Ground-state bootstrap of a loop of four Josephson junctions

Superconducting islands 1, 2 and 3 and the ground, 0, are joined by the junctions 1–2 (area 0.75), 1–3, 2–0 and 3–0. A junction of the default area, 1, has capacitance C and Josephson energy 4, in units of e²/2C. H = 4nᵀc⁻¹n + V, where c is the capacitance matrix in units of C, nⱼ = −i ∂/∂φⱼ counts Cooper pairs, with no cut-off, and
  V = −4 cos φ₂ − 4 cos φ₃ − 4 cos(φ₁ − φ₃) − 3 cos(φ₁ − φ₂).
Bound the ground energy E₀ on both sides.

Bounds, including derived ones, are rounded outwards (lower ones down, upper ones up). Gaps and growth factors come from the printed numbers.

Here c = [1.75, −0.75, −1; −0.75, 1.75, 0; −1, 0, 2], so the charging energy is (56n₁² + 48n₁n₂ + 56n₁n₃ + 40n₂² + 24n₂n₃ + 40n₃²)/13. The ground state is invariant under (φ₁, φ₂, φ₃) → (−φ₁, −φ₂, −φ₃). For an angle θ, write i[H, θ] = 2κm with [θ, m] = i, and V′ = i[m, V]. The stationarity of m sin tθ is the recursion 2κt⟨m cos tθ m⟩ = ⟨V′ sin tθ⟩ − ½κt³⟨cos tθ⟩. For instance, at t = 1:
  θ = φ₁ − φ₃: κ = 40/13, m = 0.7n₁ + 0.3n₂ − 0.3n₃, V′ = 1.2 sin φ₂ − 1.2 sin φ₃ + 4 sin(φ₁ − φ₃) + 1.2 sin(φ₁ − φ₂)
    ⟨m cos θ m⟩ = (130 + 39⟨cos φ₁⟩ − 100⟨cos(φ₁ − φ₃)⟩ + 39⟨cos(φ₂ − φ₃)⟩ − 39⟨cos(φ₁ + φ₂ − φ₃)⟩ − 39⟨cos(φ₁ − 2φ₃)⟩ + 39⟨cos(φ₁ − φ₂ − φ₃)⟩ − 130⟨cos(2φ₁ − 2φ₃)⟩ − 39⟨cos(2φ₁ − φ₂ − φ₃)⟩)/400
  θ = φ₁ − φ₂: κ = 48/13, m = (2n₁ − n₂ + n₃)/3, V′ = (−4 sin φ₂ + 4 sin φ₃ + 4 sin(φ₁ − φ₃) + 9 sin(φ₁ − φ₂))/3
    ⟨m cos θ m⟩ = (117 + 52⟨cos φ₁⟩ − 144⟨cos(φ₁ − φ₂)⟩ + 52⟨cos(φ₂ − φ₃)⟩ − 52⟨cos(φ₁ − φ₂ + φ₃)⟩ + 52⟨cos(φ₁ − φ₂ − φ₃)⟩ − 52⟨cos(φ₁ − 2φ₂)⟩ − 52⟨cos(2φ₁ − φ₂ − φ₃)⟩ − 117⟨cos(2φ₁ − 2φ₂)⟩)/576

For a real periodic F, H is the local energy ε = (H exp F)/exp F plus a positive form in the operators ∂ⱼ − ∂ⱼF. Take
  F = 0.6 cos φ₂ + 0.6 cos φ₃ + 0.6 cos(φ₁ − φ₃) + 0.4 cos(φ₁ − φ₂)
  ∂₁F = −0.6 sin(φ₁ − φ₃) − 0.4 sin(φ₁ − φ₂)
  ∂₂F = −0.6 sin φ₂ + 0.4 sin(φ₁ − φ₂)
  ∂₃F = −0.6 sin φ₃ + 0.6 sin(φ₁ − φ₃)
  ε = (−636 − 204 cos φ₁ − 700 cos φ₂ − 700 cos φ₃ − 700 cos(φ₁ − φ₃) − 495 cos(φ₁ − φ₂) + 180 cos 2φ₂ + 108 cos(φ₂ + φ₃) − 204 cos(φ₂ − φ₃) + 180 cos 2φ₃ + 108 cos(φ₁ + φ₂ − φ₃) + 108 cos(φ₁ − 2φ₃) + 96 cos(φ₁ − φ₂ + φ₃) − 204 cos(φ₁ − φ₂ − φ₃) + 96 cos(φ₁ − 2φ₂) + 180 cos(2φ₁ − 2φ₃) + 96 cos(2φ₁ − φ₂ − φ₃) + 96 cos(2φ₁ − 2φ₂))/325
A sum of squares proves ε ≥ −8.3, so E₀ ≥ −8.3.

At level L, an operator O combines products of up to L of V's exponentials, and of up to L − 1 with one nⱼ. Every state has ⟨O†O⟩ ≥ 0, and the ground state is stationary and has ⟨O†[H, O]⟩ ≥ 0 too. The least and greatest ⟨H⟩ that they allow bound E₀, by exactly checked semidefinite duals. The gap is from the lower bound to the best trial energy, relative to the energy gained from V, −E₀ ≈ 7.18.

L | operators | lower, from ⟨O†O⟩ alone | lower | upper | gap | seconds
1 | 12 | −8.20 | −7.95 | none | 0.11 | 0.08
2 | 62 | −7.270 | −7.210 | −3.20 | 0.0046 | 6

Trial states give E₀ ≤ −5.58 (a product state) and E₀ ≤ −7.177 (all |nⱼ| ≤ 9). With constraints left out at level 2:

restriction | lower | distance from the best trial energy grows by
no exponential multiplies an nⱼ | −7.40 | ×6.8
only multiples of one term's angle | −7.228 | ×1.5
no product of two exponentials | −7.33 | ×4.6
no new operator uses φ₁ − φ₃ | −7.263 | ×2.6
no new operator uses φ₂ | −7.263 | ×2.6

The constraints bound other means too. The last two columns are uncertified.

mean of | certified at level 2, with ⟨H⟩ ≤ the trial energy | an optimum of ⟨O†O⟩ ≥ 0 at level 1 | product state
cos(φ₁ − φ₂) | [0.657, 0.684] | 0.71 | 0.49
cos(φ₁ − φ₃) | [0.710, 0.732] | 0.72 | 0.50
cos φ₂ | [0.710, 0.732] | 0.72 | 0.74
cos φ₃ | [0.710, 0.732] | 0.72 | 0.75
n₁² | [0.483, 0.534] | 0.39 | 0.28
n₁n₂ | [−0.231, −0.198] | −0.18 | 0 within 10⁻⁴
n₃² | [0.568, 0.617] | 0.42 | 0.44

O = −0.2 sin φ₂ + 0.8 sin φ₃ − sin(φ₁ − φ₃) has zero mean, ⟨O[H, O]⟩ ≤ 4.171 and ⟨O²⟩ ≥ 0.759, so E₁ − E₀ ≤ 5.496 (diagonalization gives 4.702). With a flux phase of π on junction 1–3 instead, level 2 and a trial state put E₀ in [−4.913, −4.893], higher by at least 2.26. Second-order perturbation theory gives −9.02, which is provably too low. The harmonic approximation min V + ½Σω, with min V ≈ −15 and ω ≈ 5.66, 5.66, 5.66, gives −6.51, which is provably too high.